The best shape of cluster for the Hubbard model on the hexagonal close-packed lattice at n = 1

Spin-½ electrons move on an infinite three-dimensional lattice with sites A and B in each cell. Each cell's bonds, with the far end's cell offset in brackets, are of two types:
  α: A–B, B–A(1,0,0), B–A(0,1,0), B–A(0,0,1), B–A(1,0,1), B–A(0,1,1)
  β: A–A(1,0,0), B–B(1,0,0), A–A(0,1,0), B–B(0,1,0), A–A(1,−1,0), B–B(1,−1,0)
Each site has twelve bonds.

  H = −Σ_bonds t T_ij + Σ_sites U d_i,

with T_ij = Σ_σ (c†_iσ c_jσ + h.c.), n_i = n_i↑ + n_i↓ and d_i = n_i↑ n_i↓. Here t = 1 and U = 6. There is n = 1 electron per site, and e is the ground-state energy per site.

Which of these clusters of five sites gives the highest lower bound on e? Sites are named by position, so B100 is site B of cell (1,0,0).
  (a) A010 B010 A011 B011 A100
  (b) A010 B010 A100 A111 A200
  (c) A010 B010 A011 A100 A101
  (d) A021 B110 A111 B111 A201
  (e) A010 B010 A011 A100 B100
  (f) A010 B010 B020 B100 B110
  (g) A010 B010 A020 A100 A110
  (h) A010 B010 A100 B100 A110
  (i) B000 A001 B001 A011 A101

Bounds are rounded outwards (lower ones down, upper ones up), and a tiny safety margin can shift even round values. Gaps come from the printed numbers.

Averaging a ground state over the lattice's symmetries keeps its energy and gives equivalent terms equal means. All sites are equivalent. So if a cluster operator h has the same total coefficient, for each type of term, as one cell of H − μ Σ n_i, then 2e − 2μ = ⟨h⟩, which is at least the lowest level λ of h over all sectors of particle number and Sᶻ. Each bound has its own best μ, and a cluster's means refer to a mixture of the lowest states of h with the right density. A cell has six α bonds and six β bonds, so with the sites numbered as listed, equal weights are:
cluster | bonds | shape | weight of a bond (α, β) | of a site
(a) | α 12 23 34, β 15 | path | 2, 6 | 2/5
(b) | α 12 24, β 13 35 | path | 3, 3 | 2/5
(c) | α 12 23, β 14 35 | path | 3, 3 | 2/5
(d) | α 23 34, β 13 35 | star | 3, 3 | 2/5
(e) | α 12 23 45, β 14 25 | 4-ring, one dangling site | 2, 3 | 2/5
(f) | α 12, β 23 24 25 35 45 | two triangles, one dangling site | 6, 6/5 | 2/5
(g) | α 12 23 25, β 13 14 15 35 45 | five triangles | 2, 6/5 | 2/5
(h) | α 12 25 34 45, β 13 15 24 35 | four triangles | 3/2, 3/2 | 2/5
(i) | α 12 14 15 23 34 35, β 24 25 45 | seven triangles | 1, 2 | 2/5

Upper bounds come from trial states. Uncorrelated sites, filled at random so as to minimize just the on-site terms, have energy 0. A Hartree–Fock state in a doubled cell (local spins up to 0.13, hardly any net spin) gives e ≤ −1.1168. Separate rods holding 5/9 of the bonds, in matrix-product states of bond dimension 50, give e ≤ −0.7080. A gap is the distance from a lower bound to −1.1168, relative to the energy 1.1168 gained over the uncorrelated sites.

Each bound is at its best μ. N lists the particle numbers in one optimal mixture, with uncertified probabilities.
cluster | equal weights | optimized weights | gap | N | seconds
(a) | −7.8507 | −7.0471 | 531% | 4 (0.12), 5 (0.76), 6 (0.12) | 0.3
(b) | −6.8964 | −6.6115 | 492% | 4 (0.104), 5 (0.792), 6 (0.104) | 0.2
(c) | −6.8964 | −6.8325 | 512% | 5 | 0.1
(d) | −5.2169 | −4.6847 | 319% | 2 (0.02), 3 (0.06), 4 (0.21), 5 (0.50), 6 (0.06), 7 (0.13), 8 (0.02) | 0.2
(e) | −5.6426 | −4.9250 | 341% | 4 (0.124), 5 (0.752), 6 (0.124) | 0.3
(f) | −6.7860 | −5.5817 | 400% | 5 | 0.4
(g) | −3.7485 | −2.9753 | 166% | 4 (0.283), 5 (0.434), 6 (0.283) | 0.3
(h) | −3.4914 | −3.2426 | 190% | 5 | 0.2
(i) | −2.9937 | −2.7477 | 146% | 5 | 0.2

Cluster (i) is best either way. Reweighting helps (f) most, by 1.2043.

The weights of (a), at μ = 3, round to
  h = −5.08 T_12 − 0.6 T_23 − 0.32 T_34 − 6 T_15 + 9.12 d_1 + 0.94 d_2 + 0.49 d_3 − 0.13 d_4 + 1.58 d_5 − 4.56 n_1 − 0.47 n_2 − 0.24 n_3 + 0.06 n_4 − 0.79 n_5.
With 0, 1, 2, … electrons the lowest levels are about 0.00, −10.71, −18.70, −19.49, −20.091, −20.094, −20.099, −19.50, −18.70, −10.71, 0.00. The proved minimum gives e ≥ [−20.0989 + 3 × 2]/2 ≥ −7.0495. A separate certificate, not shown, has less rounded coefficients, and its own minimum over all particle numbers gives −7.0471.

The weights of (g), at μ = 5.79, round to
  h = −4.09(T_12 + T_25)/2 − 1.91 T_23 − 3.58(T_13 + T_35)/2 − 0.51(T_14 + T_45)/2 − 1.91 T_15 + 5.79(d_1 + d_5)/2 + 3.78 d_2 + 2.05 d_3 + 0.38 d_4 − 5.62(n_1 + n_5)/2 − 3.38 n_2 − 2.35 n_3 − 0.23 n_4.
The levels are about 0.00, −8.63, −16.59, −17.10, −17.533, −17.531, −17.530, −17.15, −15.57, −13.58, −11.16. The proved minimum gives e ≥ [−17.5326 + 5.79 × 2]/2 = −2.9763. A separate certificate with less rounded coefficients gives −2.9753.

For (i), at μ = 5.26, h is the sum over rows of the coefficient times the average of the operators.
operators | equal share | mean at equal shares (uncertified) | optimized coefficient, rounded
d_i, total 12:
  d_1, d_3 | 2/5 | 0.17 | 1.95
  d_2, d_4, d_5 | 3/5 | 0.14 | 10.05
n_i, total −10.52:
  n_1, n_3 | 2/5 | 1.13 | −1.02
  n_2, n_4, n_5 | 3/5 | 0.91 | −9.5
The terms that leave no choice add −6(T_12 + T_14 + T_15 + T_23 + T_34 + T_35)/6 − 6(T_24 + T_25 + T_45)/3.
The levels are about 0.00, −7.97, −15.18, −15.64, −15.97, −16.016, −16.002, −14.98, −13.41, −11.22, −9.04. The proved minimum gives e ≥ [−16.0157 + 5.26 × 2]/2 ≥ −2.7479. A separate certificate with less rounded coefficients gives −2.7477. Equal weights let ⟨n_1⟩ exceed ⟨n_2⟩ by 0.22, and the optimum brings both to about 1.00.

The gap 1.6309 of (i) splits among the terms of H by the difference of their uncertified means:
term | coefficient per site | mean in the bound | in the best trial state | part of the gap
T_ij on α bonds | −3 | 0.50814 | 0.40694 | 0.304
T_ij on β bonds | −3 | 0.72797 | 0.42906 | 0.897
d_i | 6 | 0.16012 | 0.23185 | 0.430

Two shapes can share H, each adding its own λ. Pairing (i) with (a), (b), (c), (d), (e), (f), (g) or (h) gains nothing at this precision.

Result: −2.7477 ≤ e ≤ −1.1168, a gap of 146%. The lower bound comes from the separate certificate for cluster (i).

With U set to zero, the optimized bounds become (a) −8.4281, (b) −8.0001, (c) −8.1962, (d) −6.0001, (e) −6.0001, (f) −6.9283, (g) −4.0001, (h) −4.3924 and (i) −3.8730, so the lead is unchanged.